A four-state model of the dipole moment μ_y of 3-hydroxyfuran, bounded by hand

3-Hydroxyfuran, C₄H₄O₂, is the planar ring O–CH–C(OH)–CH–CH, numbered 1 to 5 in that order, with O6 on C3. The ring atoms lie on a circle in the yz plane, with z pointing from its centre to O1 and numbers increasing from +z towards +y, and outside bonds are radial (120° angles within substituents, O–H turned towards the next ring atom). It has O1–C2 = 1.35, C2–C3 = 1.38, C3–C4 = 1.44, C4–C5 = 1.38, C5–O1 = 1.34, C3–O6 = 1.34, C–H = 1.09 and O–H = 0.97 Å. Take the Coulomb Hamiltonian Ĥ of 8 π electrons (36 more are frozen) in 6 orbitals: π₁² π₂² π₃² π₄² of Hartree–Fock (RHF) in cc-pVDZ, and the 2 virtual π combinations closest to the STO-3G space. A is the dipole moment μ_y, Σqy over all charges q, about the centre of nuclear charge (in D).

Keep only the RHF determinant Φ and the normalized parts π₄² → π₅² of ĤΦ, π₄ → π₅ of AΦ and π₃ π₄ → π₅ π₆ of ĤΦ. In that order, rounding defines a finite model. With rows separated by semicolons, the energy above Φ's, in 0.01 Eh, is
H = [0, 8, 0, 8; 8, 65, 5, −8; 0, 5, 37, −1; 8, −8, −1, 82],
and A = −1.416 + 0.1B, with
B = [0, 0, 37, 0; 0, 57, 37, 0; 37, 37, 28, 6; 0, 0, 6, 7].
Enclose ⟨B⟩ in the lowest eigenvector ψ of H, whose eigenvalue is E₀. Bounds are rounded outwards.

The bounds on s² and 2sΔ, and the second proof's energy U, are rounded up before they are used. Widths and the percentage come from the printed numbers.

Without its first row and column, H has Gershgorin discs that start at 65 − 5 − 8 = 52, 37 − 5 − 1 = 31 and 82 − 8 − 1 = 73. By interlacing, its second eigenvalue is at least β = 31. The discs of B give −52 ≤ B ≤ 108. A trial vector with mean energy U and variance σ² is within an angle of ψ whose sine s obeys s² ≤ σ²/(σ² + (β − U)²). If B has mean b and variance Δ² in it, splitting ψ along and across it gives b − 2sΔ − s²(b + 52) ≤ ⟨B⟩ ≤ b + 2sΔ + s²(108 − b).

Φ itself has U = b = 0, σ² = 8² + 8² = 128 and Δ² = 37² = 1369. So s² ≤ 128/(128 + 31²) ≈ 0.118, 2sΔ ≤ 25.5, and ⟨B⟩ lies in [−32, 39].

First-order perturbation theory gives (1, −8/65, 0/37, −8/82), and 20 times that rounds to v = (20, −2, 0, −2). Then v·v = 408, Hv = (−32, 46, −8, 12) and Bv = (0, −114, 654, −14), so U = −756/408 ≈ −1.85294, σ² = 3348/408 − U² ≈ 4.7725, b = 256/408 ≈ 0.627 and Δ² = 440908/408 − b² ≈ 1080. So s² ≤ 4.7725/(4.7725 + 32.853²) ≈ 0.00441, 2sΔ ≤ 4.37, and ⟨B⟩ lies in [−4.0, 5.5].

Correcting each entry but the first by its residual over H_ii − U gives (20, −2 − 42.3/66.9, 8/38.9, −2 − 8.3/83.9), and 5 times that rounds to v = (100, −13, 1, −10). Then v·v = 10270, Hv = (−184, 40, −18, 83) and Bv = (37, −704, 3187, −64), so U = −19768/10270 ≈ −1.924830, σ² = 42669/10270 − U² ≈ 0.44975, b = 16679/10270 ≈ 1.624 and Δ² = 10658050/10270 − b² ≈ 1035. So s² ≤ 0.44975/(0.44975 + 32.925²) ≈ 0.000415, 2sΔ ≤ 1.32, and ⟨B⟩ lies in [0.2, 3.0].

A second proof needs no gap. If H + λB − L is positive, its mean in ψ gives λ⟨B⟩ ≥ L − E₀ ≥ L − U, with U = −1.9248 from the last v. Each L is just under the lowest eigenvalue of H + λB, found numerically, at the best of 12 round λ of each sign. For λ = 0.02 and L = −1.9027 that matrix is [1.9027, 8, 0.74, 8; 8, 68.0427, 5.74, −8; 0.74, 5.74, 39.4627, −0.88; 8, −8, −0.88, 84.0427]. Eliminating from the last row up, exactly but shown rounded, leaves [1.14118, 8.76152, 0.82377; 8.76152, 67.28118, 5.65623; 0.82377, 5.65623, 39.45349], then [1.12398, 8.64342; 8.64342, 66.47028], and finally 1.12398 − 8.64342²/66.47028 ≈ 4×10⁻⁵. All pivots are positive, so ⟨B⟩ ≥ (−1.9027 + 1.9248)/0.02 = 1.105.

For λ = −0.02 and L = −1.9808 that matrix is [1.9808, 8, −0.74, 8; 8, 65.8408, 4.26, −8; −0.74, 4.26, 38.4208, −1.12; 8, −8, −1.12, 83.8408]. Eliminating from the last row up, exactly but shown rounded, leaves [1.21745, 8.76335, −0.63313; 8.76335, 65.07745, 4.15313; −0.63313, 4.15313, 38.40584], then [1.20701, 8.83182; 8.83182, 64.62834], and finally 1.20701 − 8.83182²/64.62834 ≈ 9×10⁻⁵. All pivots are positive, so ⟨B⟩ ≤ (−1.9808 + 1.9248)/(−0.02) = 2.8.

The second proof's interval is 1.7 times narrower than the first proof's best. Together they put ⟨B⟩ in [1.105, 2.8], and this model's ⟨A⟩ in [−1.3055, −1.136] D. Diagonalization (uncertified) gives E₀ = −1.9309, a second eigenvalue of 36.2 against β = 31, and ⟨B⟩ = 1.948, of whose size the width is 87%. With all ¹A′ states of these orbitals, ⟨A⟩ would be −1.35; the bounds cover neither the truncation nor the rounding.